The magnetization curve of the spin-3/2 XXZ sawtooth chain with single-ion anisotropy

Each cell n ∈ ℤ has spins aₙ and bₙ of length 3/2 (ħ = 1), and

H = H₀ − h Sᶻ_total, with H₀ = Σₙ [aˣₙbˣₙ + aʸₙbʸₙ + bˣₙaˣₙ₊₁ + bʸₙaʸₙ₊₁ + 0.5 (aᶻₙbᶻₙ + bᶻₙaᶻₙ₊₁ + aᶻₙaᶻₙ₊₁) + aˣₙaˣₙ₊₁ + aʸₙaʸₙ₊₁ + (aᶻₙ)² + (bᶻₙ)²].

Bound M, the ground state's Sᶻ per cell, for h ≥ 0.

Bounds on energies, M and h are rounded outwards (lower ones down, upper ones up). Widths come from the printed bounds.

Let e(h) be the ground-state energy per cell. At h = 5.25, the translates of

K = aˣ₁bˣ₁ + aʸ₁bʸ₁ + bˣ₁aˣ₂ + bʸ₁aʸ₂ + 0.5 aᶻ₁bᶻ₁ + 0.5 bᶻ₁aᶻ₂ + aˣ₁aˣ₂ + aʸ₁aʸ₂ + 0.5 aᶻ₁aᶻ₂ + 0.5 (aᶻ₁)² + 0.5 (aᶻ₂)² + (bᶻ₁)² − 2.625 aᶻ₁ − 2.625 aᶻ₂ − 5.25 bᶻ₁

add up to H. The lowest sectors of K begin at −8.349 for total Sᶻ = 3/2 (10 states), −9.393 for 5/2 (6), −9.25 for 7/2 (3) and −7.875 for 9/2 (1). So e(5.25) ≥ −9.393.

Below, L ≤ e comes in the same way from clusters of up to five spins, with the best added operator that cancels between translates. These are separate certificates, which are not printed, and L(5.25) = −9.21 improves on the bound from K. A matrix-product state with ⟨H₀⟩ ≤ ε and magnetization m (both rounded safely) gives e ≤ U = ε − hm, rounded up. Reversing all spins shows that M ≥ 0 for h > 0. A ground state at h is a trial state at h′, so (h′ − h)M ≤ U(h) − L(h′), and the best h′ on each side gives the last column. A cluster certificate proves M = 3 for h > 8.001.

h | ε | m | U | L | proved M
0 | −2.6717 | 0 | −2.6717 | −2.751 | within ±0.34
0.75 | −2.4952 | 0.4534 | −2.8352 | −2.92 | 0.11 to 0.66
1.5 | −2.2252 | 0.6865 | −3.2549 | −3.329 | 0.44 to 0.94
2.25 | −1.6568 | 1 | −3.9068 | −3.959 | 0.77 to 1.26
3 | 0.0425 | 1.5913 | −4.7314 | −4.848 | 1.02 to 1.88
3.75 | 0.9373 | 1.8582 | −6.0309 | −6.14 | 1.57 to 2.12
4.5 | 1.4985 | 2 | −7.5015 | −7.624 | 1.81 to 2.28
5.25 | 2.5883 | 2.2255 | −9.0955 | −9.21 | 1.97 to 2.47
6 | 3.6057 | 2.4065 | −10.8333 | −10.954 | 2.16 to 2.62
6.75 | 4.7032 | 2.5787 | −12.703 | −12.792 | 2.33 to 2.79
7.5 | 5.989 | 2.7589 | −14.7027 | −14.792 | 2.54 to 2.90
8.25 | 7.875 | 3 | −16.875 | −16.875 | 3

The trial magnetization rises at every step of this grid until it saturates.

At h = 3.75, the rows 3 and 5.25 give (−4.848 + 6.0309)/0.75 ≤ M ≤ (−6.0309 + 9.21)/1.5. That interval depends on the cluster (a run of sites in the order a₁, b₁, a₂, …) as follows.

best of up to three clusters of each length, by the sum of both L | L(3) | L(5.25) | M(3.75) | width, as a part of saturation | time
a₁b₁a₂ | −5.163 | −9.393 | 1.15 to 2.25 | 37% | 0.2 s
a₁…b₂ | −5.059 | −9.372 | 1.29 to 2.23 | 31% | 0.6 s
first table (up to 5 spins) | −4.848 | −9.21 | 1.57 to 2.12 | 18% | 4 s

The rounded table can't prove an exactly flat plateau, but it limits how wide one can be. A state of magnetization M has ⟨H₀⟩ ≥ L + hM for every row of the first table. To be a ground state it must lie at or below every trial energy, which is possible only between the fields listed here for chosen values of M.

M | ⟨H₀⟩ ≥ | lowest h | highest h
0 | −2.751 | 0 | (−2.4952 + 2.751)/0.4534 ≤ 0.57
1 | −1.709 | (−1.709 + 2.2252)/(1 − 0.6865) ≥ 1.64 | (0.0425 + 1.709)/(1.5913 − 1) ≤ 2.97
2 | 1.376 | (1.376 − 0.0425)/(2 − 1.5913) ≥ 3.26 | (2.5883 − 1.376)/(2.2255 − 2) ≤ 5.38